Proving the ground-state spin of a tetrahedron of two-orbital ions with 12 electrons as the crystal field varies

The cluster has eight orbitals and 12 electrons, with model parameters in eV:
- ions A, C and D: orbitals a and b at ε = 0, with b raised by 0.5; U = 3, J = 0.7
- ion B: orbitals a and b at ε = 0, with b raised by 0.5; U = 3, J = 0.7
Each atom has Σ εᵢnᵢ + U Σ nᵢ↑nᵢ↓, plus Kanamori's (U − 5J/2)nᵢnⱼ − 2J Sᵢ·Sⱼ + J(c†ᵢ↑c†ᵢ↓cⱼ↓cⱼ↑ + h.c.) for each pair of its orbitals. The hopping −t Σσ (c†ᵢσ cⱼσ + h.c.) has t = 0.4 for A(a)–B(a), B(a)–C(a), C(a)–D(a), A(a)–D(a), A(a)–C(a) and B(a)–D(a); t = 0.1 for A(b)–B(b), B(b)–C(b), C(b)–D(b), A(b)–D(b), A(b)–C(b) and B(b)–D(b).

Let H(λ) be this Hamiltonian with λ eV added to the levels of A(a), B(a), C(a) and D(a). E(S) is the finite model's lowest energy with 12 electrons and total spin S. Which spin is lowest at each point of 0 ≤ λ ≤ 1.5?

Lower bounds are rounded down (after a tiny safety margin that can shift even round values), intervals where the spin is proved are rounded inwards, and those that contain a crossing outwards. Percentages come from the printed intervals.

Values on a grid prove nothing in between, but each E is a minimum of functions linear in λ, and so is concave. It therefore lies above the chord through any two lower bounds, between their points, and below the straight line ⟨H(λ)⟩ of any one trial state, whose slope is that state's occupation of the raised orbitals. The lower bounds below come from verified Cholesky factorizations (the numbers of multiplets are 336 for S = 0 and 70 for S = 2; 0.7 s in all), and the lines from the lowest state at each point, rounded upwards.

λ | E(0) ≥ | line above E(0) | E(2) ≥ | line above E(2) | other spins ≥
0 | 23.9584 | 23.9585 + 7.9981λ | 23.9999 | 24.0001 + 8.0001λ | 23.9719
0.2 | 25.5576 | 23.9595 + 7.9912λ | 25.5719 | 24.172 + 7.0001λ | 25.5713
0.24 | 25.8770 | 23.9636 + 7.9729λ | 25.8519 | 24.172 + 7.0001λ | 25.8525
0.244 | 25.9075 | 24.1997 + 6.9993λ | 25.8799 | 24.172 + 7.0001λ | 25.8805
0.3 | 26.2713 | 24.471 + 6.0015λ | 26.2165 | 24.4166 + 6.0001λ | 26.2572
0.5 | 27.4192 | 25.3989 + 4.0409λ | 27.2647 | 24.7648 + 5.0001λ | 27.3747
0.658 | 28.0547 | 25.4124 + 4.0158λ | 28.0547 | 24.7648 + 5.0001λ | 28.1655
1 | 29.4268 | 25.4175 + 4.0095λ | 29.7647 | 24.7648 + 5.0001λ | 29.5612
1.5 | 31.4305 | 25.4219 + 4.0059λ | 31.9999 | 26.0001 + 4.0001λ | 31.5654

The lines above E(0) from λ = 1 and 1.5 meet at λ ≈ 1.222222, at a height of 30.3180. The nearest rival chord, under the other spins, is at 30.4520 there and clears both ends too, so S = 0 on that whole interval. Between λ = 0.2 and 0.24, the chord under the other spins minus the line 23.9595 + 7.9912λ above E(0) goes from 0.01356 to −0.024888, which gives S = 0 from 0.2 up to 0.2141. The points were chosen one at a time, each near the middle of a stretch that was still open, skipping any where the two lowest E(S) nearly tie numerically at both ends. Using every interval's chords and the lines from its two ends, they decide this much:

point added | proved | share of the range left open
0 and 1.5 | S = 0 on (0, 0.004) and (1.373, 1.5) | 91%
1 | S = 0 on (0, 0.005) and (0.916, 1.5) | 61%
0.5 | S = 0 on (0, 0.011) and (0.66, 1.5); S = 2 on (0.44, 0.656) | 29%
0.2 | S = 0 on (0, 0.206) and (0.66, 1.5); S = 2 on (0.392, 0.656) | 13%
0.3 | S = 0 on (0, 0.209) and (0.66, 1.5); S = 2 on (0.253, 0.656) | 3.2%
0.24 | S = 0 on (0, 0.2141) and (0.6591, 1.5); S = 2 on (0.2241, 0.2418) and (0.2456, 0.6567) | 1.1%
0.244 | S = 0 on (0, 0.2141) and (0.6591, 1.5); S = 2 on (0.2241, 0.6567) | 0.83%
0.658 | S = 0 on (0, 0.2141) and (0.6581, 1.5); S = 2 on (0.2241, 0.6578) | 0.69%

The singlet and the quintet cross somewhere in 0.2141 ≤ λ ≤ 0.2241. At λ = 0.2 their lines' slopes are 7.9912 and 7.0001, so raising λ favours the quintet. The quintet and the singlet cross somewhere in 0.6578 ≤ λ ≤ 0.6581. At λ = 0.658 their lines' slopes are 5.0001 and 4.0158, so raising λ favours the singlet.